Local energies for hard-core bosons on a graph of five sites and six bonds

The bonds ⟨ij⟩ are 1–2, 1–3, 2–3, 2–4, 3–4, 4–5. N bosons, at most one to a site, have H = Σ [V nᵢnⱼ − t(bᵢ†bⱼ + bⱼ†bᵢ)]. Enclose the lowest eigenvalue E₀ for
  (a) N = 2; t = 3 on 2–3 and 1 elsewhere; V = 6 on 4–5 and 1 elsewhere
  (b) N = 2; t = 1; V = 6
  (c) N = 2; t = 1; V = 2

Bounds are rounded outwards (lower ones down, upper ones up). Percentages come from the rounded numbers as printed.

(a) No off-diagonal element is positive, so by Perron–Frobenius some ground state is nonnegative and has every symmetry. Up to the site permutation (2 3), the amplitudes (with their weights) are ψ₁ on 11000 (2), ψ₂ on 10010 (1), ψ₃ on 10001 (1), ψ₄ on 01100 (1), ψ₅ on 01010 (2), ψ₆ on 01001 (2), ψ₇ on 00011 (1). The weight w counts the configurations that share an amplitude. H is symmetric for the squared norm Σ wψ², and ⟨H⟩ = Σ wψ(Hψ)/Σ wψ². On the amplitudes, H acts as
  (Hψ)₁ = −2ψ₁ − ψ₂ − ψ₄
  (Hψ)₂ = −2ψ₁ − ψ₃ − 2ψ₅
  (Hψ)₃ = −ψ₂ − 2ψ₆
  (Hψ)₄ = −2ψ₁ + ψ₄ − 2ψ₅
  (Hψ)₅ = −ψ₂ − ψ₄ − 2ψ₅ − ψ₆
  (Hψ)₆ = −ψ₃ − ψ₅ − 3ψ₆ − ψ₇
  (Hψ)₇ = −2ψ₆ + 6ψ₇
The row sums are −4, −5, −3, −3, −5, −6, 4, so E₀ ≥ −6 (Gershgorin).

For any positive ψ, the lowest level is a weighted average of the entry-by-entry ratios Hψ/ψ, as the overlap of ψ with that nonnegative ground state shows. So the least ratio is a lower bound (Barta), while ⟨H⟩ is an upper bound. ψ = (3, 4, 3, 3, 5, 5, 1) gives Hψ = (−13, −19, −14, −13, −22, −24, −4), with ratios of about −4.33, −4.75, −4.67, −4.33, −4.4, −4.8, −4. The least gives E₀ ≥ −24/5 = −4.8, and ⟨H⟩ = (−78 − 76 − 42 − 39 − 220 − 240 − 4)/(18 + 16 + 9 + 9 + 50 + 50 + 1) = −233/51 ≤ −4.5686.

ψ = (8, 12, 10, 8, 14, 17, 4) gives Hψ = (−36, −54, −46, −36, −65, −79, −10), with ratios of about −4.5, −4.5, −4.6, −4.5, −4.64, −4.65, −2.5. The least gives E₀ ≥ −79/17 ≥ −4.6471, and ⟨H⟩ = (−576 − 648 − 460 − 288 − 1820 − 2686 − 40)/(128 + 144 + 100 + 64 + 392 + 578 + 16) = −3259/711 ≤ −4.5836.

ψ = (37, 57, 49, 38, 69, 84, 16) gives Hψ = (−169, −261, −225, −174, −317, −386, −72), with ratios of about −4.57, −4.58, −4.59, −4.58, −4.59, −4.60, −4.5. The least gives E₀ ≥ −193/42 ≥ −4.5953, and ⟨H⟩ = (−12506 − 14877 − 11025 − 6612 − 43746 − 64848 − 1152)/(2738 + 3249 + 2401 + 1444 + 9522 + 14112 + 256) ≤ −4.5894.

Hence −4.5953 ≤ E₀ ≤ −4.5894, a gap of 0.13% of the trial energy's depth below the best unsymmetrized configuration (at 0). Numerically (uncertified) E₀ ≈ −4.58952, so the lower bound has 98% of the slack.

(b) Now
  (Hψ)₁ = 5ψ₁ − ψ₂ − ψ₄
  (Hψ)₂ = −2ψ₁ − ψ₃ − 2ψ₅
  (Hψ)₃ = −ψ₂ − 2ψ₆
  (Hψ)₄ = −2ψ₁ + 6ψ₄ − 2ψ₅
  (Hψ)₅ = −ψ₂ − ψ₄ + 5ψ₅ − ψ₆
  (Hψ)₆ = −ψ₃ − ψ₅ − ψ₆ − ψ₇
  (Hψ)₇ = −2ψ₆ + 6ψ₇
The row sums are 3, −5, −3, 2, 2, −4, 4, so E₀ ≥ −5.

ψ = (1, 4, 5, 1, 2, 5, 2) gives Hψ = (0, −11, −14, 0, 0, −14, 2), with ratios 0, −2.75, −2.8, 0, 0, −2.8, 1. The least gives E₀ ≥ −14/5 = −2.8, and ⟨H⟩ = (−44 − 70 − 140 + 4)/(2 + 16 + 25 + 1 + 8 + 50 + 4) = −125/53 ≤ −2.3584.

ψ = (2, 12, 17, 2, 4, 16, 4) gives Hψ = (−4, −29, −44, 0, −10, −41, −8), with ratios of about −2, −2.42, −2.59, 0, −2.5, −2.56, −2. The least gives E₀ ≥ −44/17 ≥ −2.5883, and ⟨H⟩ = (−16 − 348 − 748 − 80 − 1312 − 32)/(8 + 144 + 289 + 4 + 32 + 512 + 16) = −2536/1005 ≤ −2.5233.

ψ = (9, 58, 89, 7, 20, 84, 20) gives Hψ = (−20, −147, −226, −16, −49, −213, −48), with ratios of about −2.22, −2.53, −2.54, −2.29, −2.45, −2.54, −2.4. The least gives E₀ ≥ −226/89 ≥ −2.5394, and ⟨H⟩ = (−360 − 8526 − 20114 − 112 − 1960 − 35784 − 960)/(162 + 3364 + 7921 + 49 + 800 + 14112 + 400) = −8477/3351 ≤ −2.5296.

Hence −2.5394 ≤ E₀ ≤ −2.5296, a gap of 0.39% of the trial energy's depth below the best unsymmetrized configuration (at 0). Numerically E₀ ≈ −2.52989, so the lower bound has 97% of the slack.

(c) Now
  (Hψ)₁ = ψ₁ − ψ₂ − ψ₄
  (Hψ)₂ = −2ψ₁ − ψ₃ − 2ψ₅
  (Hψ)₃ = −ψ₂ − 2ψ₆
  (Hψ)₄ = −2ψ₁ + 2ψ₄ − 2ψ₅
  (Hψ)₅ = −ψ₂ − ψ₄ + ψ₅ − ψ₆
  (Hψ)₆ = −ψ₃ − ψ₅ − ψ₆ − ψ₇
  (Hψ)₇ = −2ψ₆ + 2ψ₇
The row sums are −1, −5, −3, −2, −2, −4, 0, so E₀ ≥ −5.

ψ = (2, 5, 5, 2, 3, 5, 2) gives Hψ = (−5, −15, −15, −6, −9, −15, −6), with ratios −2.5, −3, −3, −3, −3, −3, −3. The least gives E₀ ≥ −3, and ⟨H⟩ = (−20 − 75 − 75 − 12 − 54 − 150 − 12)/(8 + 25 + 25 + 4 + 18 + 50 + 4) = −199/67 ≤ −2.9701.

ψ = (24, 68, 71, 27, 42, 72, 29) gives Hψ = (−71, −203, −212, −78, −125, −214, −86), with ratios of about −2.96, −2.99, −2.99, −2.89, −2.98, −2.97, −2.97. The least gives E₀ ≥ −212/71 ≥ −2.9860, and ⟨H⟩ = (−3408 − 13804 − 15052 − 2106 − 10500 − 30816 − 2494)/(1152 + 4624 + 5041 + 729 + 3528 + 10368 + 841) ≤ −2.9745.

Hence −2.9860 ≤ E₀ ≤ −2.9745, a gap of 0.39% of the trial energy's depth below the best unsymmetrized configuration (at 0). Numerically E₀ ≈ −2.9746, so the lower bound has over 99% of the slack.